12 repelling beads joined by 18 springs

Classical beads a to l move in three dimensions. Each of the springs ab, af, ak, bc, bi, cd, cj, de, dh, ef, el, fg, gh, gl, hi, ij, jk, kl has the energy r²/2, and each of the 66 pairs of beads adds −ln r, r being their distance. Springs can cross. Enclose the lowest energy E₀.

Bounds are rounded outwards (lower ones down, upper ones up), the best c down, and energies in other dimensions up. Unless stated otherwise, gaps come from the printed bounds, and shares of the gap are rounded so that they add up.

For any w > 0, −ln r ≥ m(w) − wr²/2 with m = (1 + ln w)/2, and equality at w = 1/r². Giving each pair a weight w leaves Σ m(w) plus a quadratic form in the positions, with the matrix Ω = L − L(w), where L is the springs' graph Laplacian and L(w) that of the weights. So Ω ⪰ 0 proves E₀ ≥ Σ m(w).

Equal weights. The degrees are 3, 3, 3, 3, 3, 3, 3, 3, 3, 3, 3, 3, and det(λ − L) = λ(λ − 1)(λ − 2)²(λ − 3)³(λ − 5)³(λ² − 7λ + 8). Its lowest nonzero root, 1, must cover the eigenvalue 12w of L(w), so w = 0.08333 (rounded down) and E₀ ≥ −49.01.

Paths. There are 18, 32, 16 pairs at graph distances D = 1, 2, 3. Try w = c/D². By Cauchy–Schwarz a pair's r² is at most D times the sum of r² along a shortest path, so it loads each spring there by c/D, shared equally among such paths. The loads, divided by c, are
ab af cd de gh hi jk kl: 1 + 4/2 + 4/3 = 4.3333
ak dh: 1 + 4/2 + 2/3 = 3.6667
bc bi cj ef el fg gl ij: 1 + 3/2 + (3/2)/3 = 3
Loads up to 1 keep Ω ⪰ 0, so c ≈ 0.2308. The unrounded c gives m ≈ −0.2332, −0.9263, −1.3318 and E₀ ≥ −55.15. Testing Ω directly allows c = 0.3428, for −42.09.

Free weights. E is convex in the Gram matrix of the beads, so its minimum in 11 dimensions is easy to find, and its unrounded distances give the best w, here rounded down.
pairs | D | r | w | m | r in 3D
ab af cd de gh hi jk kl | 1 | 2.225 | 0.202 | −0.2997 | 2.24
ak dh | 1 | 1.644 | 0.37 | 0.0029 | 1.49
bc bi cj ef el fg gl ij | 1 | 1.620 | 0.38 | 0.0162 | 1.22–1.97
ac ae ag ai bd bh ck df dj dl ek fh gk hj hl ik | 2 | 3.100 | 0.104 | −0.6317 | 3.03–3.39
aj al bk ch dg di eh fk | 2 | 2.807 | 0.126 | −0.5357 | 2.70
bf ce gi jl | 2 | 3.907 | 0.0654 | −0.8636 | 3.91
bj ci eg fl | 2 | 1.784 | 0.314 | −0.0792 | 1.54
ad ah dk hk | 3 | 3.349 | 0.0891 | −0.7090 | 3.41–3.72
be bg cf cl ej fi gj il | 3 | 4.230 | 0.0558 | −0.9430 | 4.10–4.38
bl cg ei fj | 3 | 4.295 | 0.0542 | −0.9575 | 4.20
Ω has the diagonal 1.38, 1.159, 1.159, 1.38, 1.159, 1.159, 1.159, 1.38, 1.159, 1.159, 1.38, 1.159, and exact elimination finds only the positive pivots 1.38, 0.697, 0.701, 0.680, 0.411, 0.02, 0.447, 0.352, 0.01, 0.008, 0.008. So E₀ ≥ −34.64. Weights of 14 digits (0.01 s) give −34.59, and with the best of 150 descents in 3D,
−34.59 ≤ E₀ ≤ −33.88.

Relative to the spring energy, which the virial theorem fixes at 33, the gap is 46% with equal weights, 64% with paths, 25% with the best c and 2.2% with free weights. The relaxed optimum spans 4 dimensions (numerically), with Σx² = 30.5, 11.9, 4.53, 4.53 along its principal axes. The trial has Σx² = 30.6, 14.6, 6.95. Of the gap, from unrounded values, 6.5% is the quadratic form Ω, and the tangents lose 93.5%, led by the rows of bc (62.6%), bj (11.5%) and ac (10.2%). The best energies found in 1D (−19.50) and in 2D (−31.23) obey the same bound.